Bounds on ground-state correlations in the pair-hopping model on the chain at n = 1

Spin-½ electrons move on an infinite one-dimensional lattice. The bonds are j–(j+1). Each site has two bonds.

  H = Σ_bonds [−t T_ij − W P_ij],

with T_ij = Σ_σ (c†_iσ c_jσ + h.c.), q_i = n_i − 1 and P_ij = c†_i↑ c†_i↓ c_j↓ c_j↑ + h.c. Here t = 1 and W = 1. There is n = 1 electron per site, and e is the ground-state energy per site. What can be proved about ⟨S_0·S_1⟩ and ⟨q_0²⟩, with S_i the spin at i, and about other local means, in any ground state averaged over the translations and point symmetries of H?

Bounds and proved ranges are rounded outwards (lower ends down, upper ends up). Percentages and ratios come from the printed numbers.

Averaging also over spin rotations and the particle–hole symmetry changes none of the means bounded here. The state's expectation values (moments) have the given density, and obey four more kinds of constraint. Minimizing and maximizing a mean over all symmetric moments that do so is a semidefinite program, whose dual certifies the range.

Positivity: ⟨O†O⟩ ≥ 0 for every O on one bond, and for all linear combinations of the following. Operators are taken from windows: those of radius 0 to 7, counted in bonds, around the sites 0 1 2 3 4 hold 5, 7, 9, 11, 13, 15, 17 and 19 sites. The largest supplies c_i; b_i. That of radius 6 supplies S_i; {n_i, n_i²}; c_i c_i; c†_i c_j; c_i c_j; q_i c_j; S_i c_j; c†_i c_j c_j; S_i S_j. Here a pair i, j is a bond; b_iσ = (2n_i,−σ − 1)c_iσ. Adjoints and all spin components are included. Positivity is also imposed for all O on the sites 0 1 2 3. These involve 743 moments and give e ≥ −1.5556.

Energy: a ground state lies below every trial state. Uncorrelated sites, filled at random, have energy 0. A BCS state (on-site pair amplitudes up to 0.08) gives e ≤ −1.4775. Matrix-product states of bond dimension 16, 40 and 100 give e ≤ −1.5145, −1.5207 and −1.5214. So the moments' energy is held below −1.5214.

Stationarity: ⟨[H, O]⟩ = 0 for every number-conserving O. A search among O of low degree gave four independent equations with no new moments, raising the bound to −1.5528.

Stability: the state is a ground state of H − μN for some chemical potential μ, so ⟨O†[H − μN, O]⟩ ≥ 0. This is imposed for linear combinations of one-site operators from the window of radius 6. Particle–hole symmetry allows μ = 0, so they may add or remove particles. For Hermitian O it is the sum rule ⟨[O, [H, O]]⟩ ≥ 0:
  O = q_0 gives 2⟨T_01⟩ + 8⟨P_01⟩ ≥ 0;
  O = q_0² gives 2⟨T_01⟩ ≥ 0.

The table has the proved ranges as constraints are added, and then as some are weakened again.
constraints | ⟨S_0·S_1⟩ | ⟨q_0²⟩ | seconds
single bonds and energy | −0.6460 to 0.0150 | 0.138 to 0.982 | <0.1
positivity and energy | −0.1749 to −0.0788 | 0.520 to 0.746 | 6
+ stationarity | −0.1488 to −0.1091 | 0.562 to 0.671 | 5
+ stability | −0.1488 to −0.1091 | 0.562 to 0.671 | 6
all four, with the mean-field ceiling −1.4775 | −0.1613 to −0.0975 | 0.521 to 0.698 | 5
no energy ceiling | −0.1732 to −0.0609 | 0.512 to 0.762 | 5
no energy ceiling and no stability | −0.2858 to 0.2500 | 0.000 to 1.000 | 5
For ⟨S_0·S_1⟩, stationarity narrows the range by 59%. With no ceiling it is 2.8 times as wide, and there stability cuts 79% of the range. For ⟨q_0²⟩, stationarity narrows the range by 52%. With no ceiling it is 2.3 times as wide, and there stability cuts 75% of the range.

With all constraints, the proved ranges are these, beside uncertified values.
mean | bonds apart | proved range | best trial state | mean field
⟨q_0²⟩ | 0 | 0.562 to 0.671 | 0.612 | 0.514
⟨T_01⟩ | 1 | 1.147 to 1.251 | 1.217 | 1.264
⟨T_03⟩ | 3 | −0.451 to −0.194 | −0.371 | −0.406
⟨S_0·S_1⟩ | 1 | −0.1488 to −0.1091 | −0.1222 | −0.1497
⟨S_0·S_2⟩ | 2 | −0.035 to 0.019 | −0.003 | −0.003
⟨S_0·S_3⟩ | 3 | −0.088 to 0.041 | −0.011 | −0.015
⟨S_0·S_4⟩ | 4 | −0.083 to 0.084 | −0.001 | −0.001
⟨q_0 q_1⟩ | 1 | −0.321 to −0.209 | −0.256 | −0.200
⟨q_0 q_2⟩ | 2 | −0.046 to 0.064 | 0.008 | 0.004
⟨q_0 q_3⟩ | 3 | −0.216 to 0.143 | −0.032 | −0.021
⟨q_0 q_4⟩ | 4 | −0.223 to 0.218 | 0.005 | 0.002
⟨P_01⟩ | 1 | 0.271 to 0.375 | 0.304 | 0.214
⟨P_02⟩ | 2 | 0.002 to 0.169 | 0.076 | 0.014
⟨P_03⟩ | 3 | −0.082 to 0.284 | 0.068 | 0.035

The sign of the spin correlation is antiferromagnetic for ⟨S_0·S_1⟩, and left open for ⟨S_0·S_2⟩, ⟨S_0·S_3⟩ and ⟨S_0·S_4⟩. The ranges exclude the mean-field value of ⟨q_0²⟩, ⟨T_01⟩, ⟨S_0·S_1⟩, ⟨q_0 q_1⟩ and ⟨P_01⟩. The energy itself is known to 2.1% of the 1.5214 gained over the uncorrelated sites: −1.5528 ≤ e ≤ −1.5214.